Is there a gap in a qubit chain with the moves 0110 ↔ 1100, 0111 ↔ 1011 and 1101 ↔ 1110?

Each site of an infinite chain has the states |0⟩, |1⟩, and H = Σhᵢ, where hᵢ acts on 4 consecutive sites as P₁ + P₂ + P₃ + 2P₄, with orthogonal projectors on
P₁: 2|0110⟩ − 3|1100⟩
P₂: 2|0111⟩ + |1011⟩
P₃: |1101⟩ + 2|1110⟩
P₄: |0001⟩
Bound Δ, the infimum of the positive spectrum over all finite defects and domain walls between zero-energy states.

All bounds are rounded outwards (lower ones down, upper ones up). The percentage width comes from the printed bounds, as does the percentage after “at least”, which is rounded down.

The moves conserve the count N(1). Up to period 3, the repeating patterns on which no term acts are 0, 1, 01 and 001.

Upper bounds. H maps a finite defect in such patterns only to other shapes and positions of it, and any positive level among these is at least Δ (z is the Bloch phase per step, tried at ±1). A search of hundreds of defects for low levels gave these examples:
- …000 11 000… only hops, in steps of 1. On it 13H = 39 − 6z − 6z⁻¹. At z = 1 this is 27/13.
- …000 1 000… cannot move. On it H = 2.
- …111 0 111… only hops, in steps of 1. On it 5H = 10 + 4z + 4z⁻¹. At z = −1 this is 2/5.
- …0101 10 0101… reaches more than 1000 shapes. Keeping 3, 10, 40, 200, 1000 of them, always adding the narrowest neighbour (widths up to 4, 6, 8, 10, 13), and minimizing ⟨H²⟩/⟨H⟩, which ignores zero modes, gives Δ ≤ 0.362, 0.162, 0.1000, 0.0961, 0.0951, the last at z = 1.

On 5 sites, h₁+h₂ splits the strings on which it acts into connected classes:
00001 (and 3 more with this spectrum): 2
00110 01100 11000: [[4,−6,0], [−6,13,−6], [0,−6,9]]/13, eigenvalues 0, 7/13, 19/13
00111 01011: [[4,2], [2,1]]/5, eigenvalues 0, 1
01101 01110 10110 11001 11010 11100: [[33,26,0,−30,0,0], [26,104,26,0,0,0], [0,26,33,0,0,−30], [−30,0,0,45,0,0], [0,0,0,0,13,26], [0,0,−30,0,26,97]]/65, characteristic polynomial x(x − 1)(325x² − 650x + 177)(65x² − 130x + 9), eigenvalues 0, (65 − 2√910)/65, (65 − 2√481)/65, 1, (65 + 2√481)/65, …
01111 10111 11011 11101 11110: [[4,2,0,0,0], [2,5,2,0,0], [0,2,2,2,0], [0,0,2,5,2], [0,0,0,2,4]]/5, characteristic polynomial x(25x² − 45x + 16)(25x² − 55x + 26), eigenvalues 0, (9 − √17)/10, (11 − √17)/10, (9 + √17)/10, (11 + √17)/10

On 7 sites, h₁+h₂+h₃+h₄ has these classes:
0000001 (and 17 more with this spectrum): 2
0000110 0001100 0011000 0110000 1100000: [[30,−6,0,0,0], [−6,39,−6,0,0], [0,−6,13,−6,0], [0,0,−6,13,−6], [0,0,0,−6,9]]/13, eigenvalues 0.230, 0.799, 1.54, 2.12, …
0000111 0001011: [[14,2], [2,11]]/5, eigenvalues 2, 3
the 20 strings connected to 0001101: eigenvalues 0.0332, 0.0665, 0.0981, 0.149, …
the 29 strings connected to 0001111: eigenvalues 0.0200, 0.0496, 0.107, 0.113, …
the 21 strings connected to 0011111: eigenvalues 0.0375, 0.119, 0.286, 0.362, …
0100111 0101011: [[4,2], [2,1]]/5, eigenvalues 0, 1
0111111 1011111 1101111 1110111 1111011 1111101 1111110: [[4,2,0,0,0,0,0], [2,5,2,0,0,0,0], [0,2,6,4,0,0,0], [0,0,4,10,4,0,0], [0,0,0,4,6,2,0], [0,0,0,0,2,5,2], [0,0,0,0,0,2,4]]/5, characteristic polynomial (5x − 2)(x − 1)(5x − 8)(625x⁴ − 3125x³ + 4600x² − 2260x + 288), eigenvalues 0.195, 2/5, 0.614, 1, …
1000111 1001011: [[14,2], [2,1]]/5, characteristic polynomial 5x² − 15x + 2, eigenvalues (15 − √185)/10, (15 + √185)/10

Lower bounds. Let εₘ be the least nonzero level of m consecutive terms with open ends. Terms more than 3 apart commute, so their products are ≥ 0, and ‖h‖ ≤ 2. Squaring the block and adding its translates, as Knabe did, then gives Δ ≥ (mεₘ − 3² × 2)/(m − 3), which no length below makes positive. More flexibly, a semidefinite program makes Σᵢⱼhᵢhⱼ/(m − |i − j|) − γΣhᵢ/m + Y⊗1 − 1⊗Y ≥ 0 on the block, where Y acts on the excited states of m − 1 terms, within each class of strings that they connect. Over all translates Y cancels and only distant products are missing, so H² ≥ γH and Δ ≥ γ.
m | largest matrix | εₘ ≥ | in the class of | unknowns in Y | γ | seconds
4 | 29 | 0.0200 | 0001111 | 213 | fails (≈ −0.47) | 0.09
5 | 56 | 0.0288 | 00011111 | 944 | fails (≈ −0.015) | 0.5
6 | 118 | 0.0311 | 000011111 | 4055 | 0.0899 | 19
7 | 230 | 0.0324 | 0000111111 | – | not run | 0.1

What mattered at m = 6. Each version of that inequality is limited by a worst block state (uncertified), whose products at distance 0, 1, … add up to about the best γ, in units of its energy. With Y = 0 it has 54, 1, 3, 40, 1, 1% of its energy on successive terms, whereas Y forces equal shares.
version | % of its energy in the leading parts of h | products by distance | γ
Y = 0 | P₃: 59, P₄: 35, P₂: 3, P₁: 3 | 1.353, −0.061, −0.096, −2.193, 0.006, 0.0003 | none
no products beyond distance 3 | P₄: 28, P₂: 26, P₃: 24, P₁: 22 | 1.282, −0.110, −0.863, −0.537 | none
full | P₁: 52, P₂: 22, P₃: 14, P₄: 12 | 1.1192, −0.4567, −0.6778, −0.0150, 0.1097, 0.0106 | 0.0899

So 0.0899 ≤ Δ ≤ 0.0951, a width of 5.5% of the upper bound. The level ε₇ ≤ 0.0325, with 19, 39, 21, 10, 8, 2, 1% of its energy on successive terms, lies at least 63% below Δ: the ends put it inside the bulk gap.